Is there a complete gap above band 2 of a rectangular lattice with plane group p2mm?

An atom in the infinite continuum has H = −∇² + V with

V = 1.5 cos y + 1.5 cos x cos y.

The coordinates are the phases bᵢ·r of the cell's reciprocal basis, so ∇² = ∂x² + 0.75∂y², with energies in units of ħ²b₁²/2m. Reciprocal vectors G = (h, j) have integer entries, and |G|² = h² + 0.75j². Bound Δ = min E₃(k) − max E₂(k), over the whole Brillouin zone of the primitive cell.

Bounds are rounded outwards (lower ones down, upper ones up), and squared distances are rounded up. Percentages and bounds on Δ come from the printed numbers, unless marked “before rounding” or “by slope”.

Term by term, V ≥ v = −(1.5×1 + 1.5×1) = −3.

Symmetry and time reversal leave 1/4 of the zone, a quadrilateral with corners Γ = (0, 0), Y = (0, 1/2), X = (1/2, 0) and S = (1/2, 1/2), where |k|² ≤ 7/16. Plane waves up to a cutoff give upper bounds. On the rest H(k) ≥ d(G) = (|G| − |k|max)² − 3. If every d exceeds 0.6, subtracting Σ V|G⟩⟨G|V/(d − 0.6) over them (Schur) gives a lower matrix, whose levels below 0.6 are lower bounds at every k. Where a coarse search puts the edges, the two matrices give:

G² up to | waves | least d | E₂ at Y | E₃ at Y
3 | 11 | (√4 − 0.661)² − 3 ≈ −1.2 | ≤ 0.310, no lower bound | ≤ 0.390, no lower bound
6.75 | 23 | (√7 − 0.661)² − 3 ≈ 0.9 | [−0.513, 0.118] | [0.009, 0.309]
13 | 51 | (√15.75 − 0.661)² − 3 ≈ 7.9 | [0.08685, 0.08707] | [0.28505, 0.28523]
27 | 95 | (√27.75 − 0.661)² − 3 ≈ 18.2 | [0.086942, 0.086944] | [0.285119, 0.285120]

With 95 waves, the symmetry points and corners show that Δ ≤ 0.286 − 0.086 = 0.2:

k | levels for V = 0 | lower bands, roughly | E₂ | E₃
Γ | 0, 3/4 (×2) | −1.29 | [0.083, 0.084] | [0.357, 0.358]
Y | 3/16 (×2), 19/16 (×4) | −1.29 | [0.086, 0.087] | [0.285, 0.286]
X | 1/4 (×2), 1 (×4) | −1.27 | [−0.223, −0.222] | [0.450, 0.451]
S | 7/16 (×4) | −1.27 | [−0.208, −0.207] | [0.424, 0.425]

In between, use that H(k) − |k|² is affine in k. Cut the domain into six cells and freeze the two lowest states of each centre. Their top Ritz value is at least E₂ and convex in k, so the corners prove E₂ ≤ 0.186:

corners | top Ritz value there
Γ, Y, (1/4, 1/4) | 0.168, 0.178, −0.038
Γ, (1/4, 0), (1/4, 1/4) | 0.177, −0.099, −0.079
(1/4, 0), X, (1/4, 1/4) | −0.104, −0.206, −0.083
(1/4, 1/4), Y, (1/4, 1/2) | −0.073, 0.186, −0.084
(1/4, 1/4), (1/4, 1/2), S | −0.078, −0.089, −0.189
(1/4, 1/4), X, S | −0.094, −0.177, −0.154

For E₃, cut the domain afresh, and in each cell add to the lower matrix a large multiple of the projector on the centre's two lowest states. That has rank two, so the least eigenvalue μ is still at most E₃. For any point c, μ − |k − c|² is concave in k, so its least value at the corners bounds the whole cell. With rounded entries this gives E₃ ≥ 0.264:

corners | μ there | c | squared distance to c | least difference
Γ, (0, 1/4), (1/4, 1/4) | 0.338, 0.302, 0.360 | (0.01, 0.22) | 0.037, 0.001, 0.059 | 0.301
Γ, X, (1/4, 1/4) | 0.292, 0.444, 0.345 | (0.1, 0.02) | 0.011, 0.161, 0.063 | 0.281
(0, 1/4), Y, (1/8, 3/8) | 0.301, 0.274, 0.306 | (0, 0.45) | 0.030, 0.002, 0.020 | 0.271
(0, 1/4), (1/8, 3/8), (1/4, 1/4) | 0.305, 0.301, 0.362 | (0.07, 0.32) | 0.009, 0.006, 0.037 | 0.295
(1/4, 1/4), Y, S | 0.343, 0.277, 0.419 | (0.11, 0.5) | 0.067, 0.013, 0.153 | 0.264
(1/4, 1/4), X, S | 0.364, 0.405, 0.379 | (0.41, 0.28) | 0.027, 0.067, 0.045 | 0.334

Conversely, E₂ ≥ 0.086942 at Y and E₃ ≤ 0.285120 there too, so Δ ≤ 0.198178. The slack is the distance to that, as a share of its size. Now bisect the worst cell repeatedly, each half keeping its parent's bound if that is better. Here the corner values and distances aren't rounded. For comparison, the last column uses only that √(E + 3) has slope at most 1 in k, with at least as many cells.

cells | max E₂ ≤ | min E₃ ≥ | Δ ≥ | slack | time | Δ ≥, by slope
2 + 2 | 0.252 | 0.195 | −0.057 | 129% | 16 ms | −2.227
6 + 6 | 0.186 | 0.265 | 0.079 | 60% | 60 ms | −1.313
24 + 24 | 0.111 | 0.285 | 0.174 | 12% | 0.3 s | −0.459
100 + 24 | 0.08779 | 0.28508 | 0.19729 | 0.45% | 0.5 s | −0.057
400 + 24 | 0.086944 | 0.285085 | 0.198141 | 0.019% | 1.5 s | 0.107

So 0.198141 ≤ Δ ≤ 0.198178, and the gap is complete. Before rounding, the cutoff's uncertainty in the two levels behind the upper bound makes up under 1% of this interval. Discarding the cells whose bounds rule them out puts the maximum within 0.0073 of Y and the minimum within 0.032 of Y, up to symmetry.

The same proof at other depths gives:

V scaled by | max E₂ | min E₃ | Δ
0.25 | [0.696, 0.698] | [0.438, 0.439] | [−0.260, −0.257]
0.5 | [0.605, 0.607] | [0.431, 0.432] | [−0.176, −0.173]
0.75 | [0.413, 0.414] | [0.388, 0.389] | [−0.026, −0.024]
1 | [0.086942, 0.086944] | [0.285085, 0.285120] | [0.198141, 0.198178]

The gap opens between 0.75 and 1 times this depth.